Ten impenetrable particles of unequal masses

Point particles of masses 1, 1, 2, 2, 4, 1, 4, 2, 2 and 1 keep that order in a hard box of length 1. H = −Σ(1/mᵢ)∂ᵢ², and ψ vanishes at every contact, so this is a billiard in a 10-simplex. Bound its ground energy E, in units of π².

Bounds are rounded outwards (lower ones down, upper ones up). Percentages come from the printed bounds.

Equal masses m are free fermions with E = 385/m, and adding mass lowers E, so 385/4 ≤ E ≤ 385.

Let s₀, …, s₁₀ be the gaps. Their product φ is positive, and its local energy Hφ/φ, whose minimum is a lower bound (Barta), is 2/(s₀s₁) + 2/(s₁s₂) + 1/(s₂s₃) + 1/(s₃s₄) + 1/(2s₄s₅) + 2/(s₅s₆) + 1/(2s₆s₇) + 1/(s₇s₈) + 1/(s₈s₉) + 2/(s₉s₁₀). Apply AM–GM with the weights (7, 6, 4, 5, 2, 8, 2, 5, 4, 8)/51. The resulting monomial is least at s = (7, 13, 10, 9, 7, 10, 10, 7, 9, 12, 8)/102, so π²E ≥ 8×51³/(6⁶·7²⁸·8³⁶·9¹⁸·10⁴⁰·12¹²·13¹³)^(1/51), or E ≥ 151.1.

Dropping the kinetic energy of every (k + 1)-th particle turns it into a wall that may stand anywhere. A block between walls costs e/length², and by Hölder the blocks together cost at least (Σ∛e)³. Unequal blocks are triangles and tetrahedra, certified by finite elements. Their e and all cube roots are rounded down.

k | frozen particles | blocks' masses and e | cost
1 | 1, 3, 5, 7, 9 | (1) 1; (2) 1/2; (1) 1; (2) 1/2; (1) 1 | (1 + 0.793 + 1 + 0.793 + 1)³ ≥ 96.44
1 | 2, 4, 6, 8, 10 | (1) 1; (2) 1/2; (4) 1/4; (4) 1/4; (2) 1/2 | (1 + 0.793 + 0.629 + 0.629 + 0.793)³ ≥ 56.80
2 | 1, 4, 7, 10 | (1, 2) 3.643; (4, 1) 2.812; (2, 2) 5/2 | (1.538 + 1.411 + 1.357)³ ≥ 79.84
2 | 2, 5, 8 | (1) 1; (2, 2) 5/2; (1, 4) 2.812; (2, 1) 3.643 | (1 + 1.357 + 1.411 + 1.538)³ ≥ 149.3
2 | 3, 6, 9 | (1, 1) 5; (2, 4) 1.821; (4, 2) 1.821; (1) 1 | (1.709 + 1.221 + 1.221 + 1)³ ≥ 136.6
3 | 1, 5, 9 | (1, 2, 2) 9.163; (1, 4, 2) 7.895; (1) 1 | (2.092 + 1.991 + 1)³ ≥ 131.3
3 | 2, 6, 10 | (1) 1; (2, 2, 4) 5.629; (4, 2, 2) 5.629 | (1 + 1.778 + 1.778)³ ≥ 94.56
3 | 3, 7 | (1, 1) 5; (2, 4, 1) 7.895; (2, 2, 1) 9.163 | (1.709 + 1.991 + 2.092)³ ≥ 194.3
3 | 4, 8 | (1, 1, 2) 11.25; (4, 1, 4) 6.027; (2, 1) 3.643 | (2.240 + 1.819 + 1.538)³ ≥ 175.3

Each particle moves in k of its k + 1 rows, so E ≥ 96.44 + 56.80 ≥ 153.2, E ≥ (79.84 + 149.3 + 136.6)/2 ≥ 182.8 and E ≥ (131.3 + 94.56 + 194.3 + 175.3)/3 ≥ 198.4. From above, try Πsᵃ, with a power a for each gap.

gap | adjacent Σ1/m | a | Σ(1/m)/(2a − 1) | mean s
s₀ | 1 | 5/4 | 2/3 | 3.5/41.5 = 0.084
s₁ | 1 + 1 = 2 | 7/4 | 4/5 | 4.5/41.5 = 0.108
s₂ | 1 + 1/2 = 3/2 | 3/2 | 3/4 | 4/41.5 = 0.096
s₃ | 1/2 + 1/2 = 1 | 5/4 | 2/3 | 3.5/41.5 = 0.084
s₄ | 1/2 + 1/4 = 3/4 | 5/4 | 1/2 | 3.5/41.5 = 0.084
s₅ | 1/4 + 1 = 5/4 | 3/2 | 5/8 | 4/41.5 = 0.096
s₆ | 1 + 1/4 = 5/4 | 3/2 | 5/8 | 4/41.5 = 0.096
s₇ | 1/4 + 1/2 = 3/4 | 5/4 | 1/2 | 3.5/41.5 = 0.084
s₈ | 1/2 + 1/2 = 1 | 5/4 | 2/3 | 3.5/41.5 = 0.084
s₉ | 1/2 + 1 = 3/2 | 3/2 | 3/4 | 4/41.5 = 0.096
s₁₀ | 1 | 5/4 | 2/3 | 3.5/41.5 = 0.084

With Σ(2a + 1) = 41.5 and the fourth column's sum, Dirichlet's integral gives π²E ≤ 40.5×39.5×(433/60)/4. A polynomial factor improves on it:

degree | terms | E ≤ | excess over 198.4 | time
0 | 1 | 292.5 | 47% | 5 ms
1 | 11 | 290.6 | 46% | 5 ms
2 | 66 | 266.2 | 34% | 10 ms
3 | 286 | 261.0 | 32% | 0.1 s

So 198.4 ≤ E ≤ 261.0, where the lower bound is that of k = 3. The last trial state has the mean gaps (0.087, 0.110, 0.100, 0.087, 0.079, 0.093, 0.093, 0.079, 0.087, 0.099, 0.086).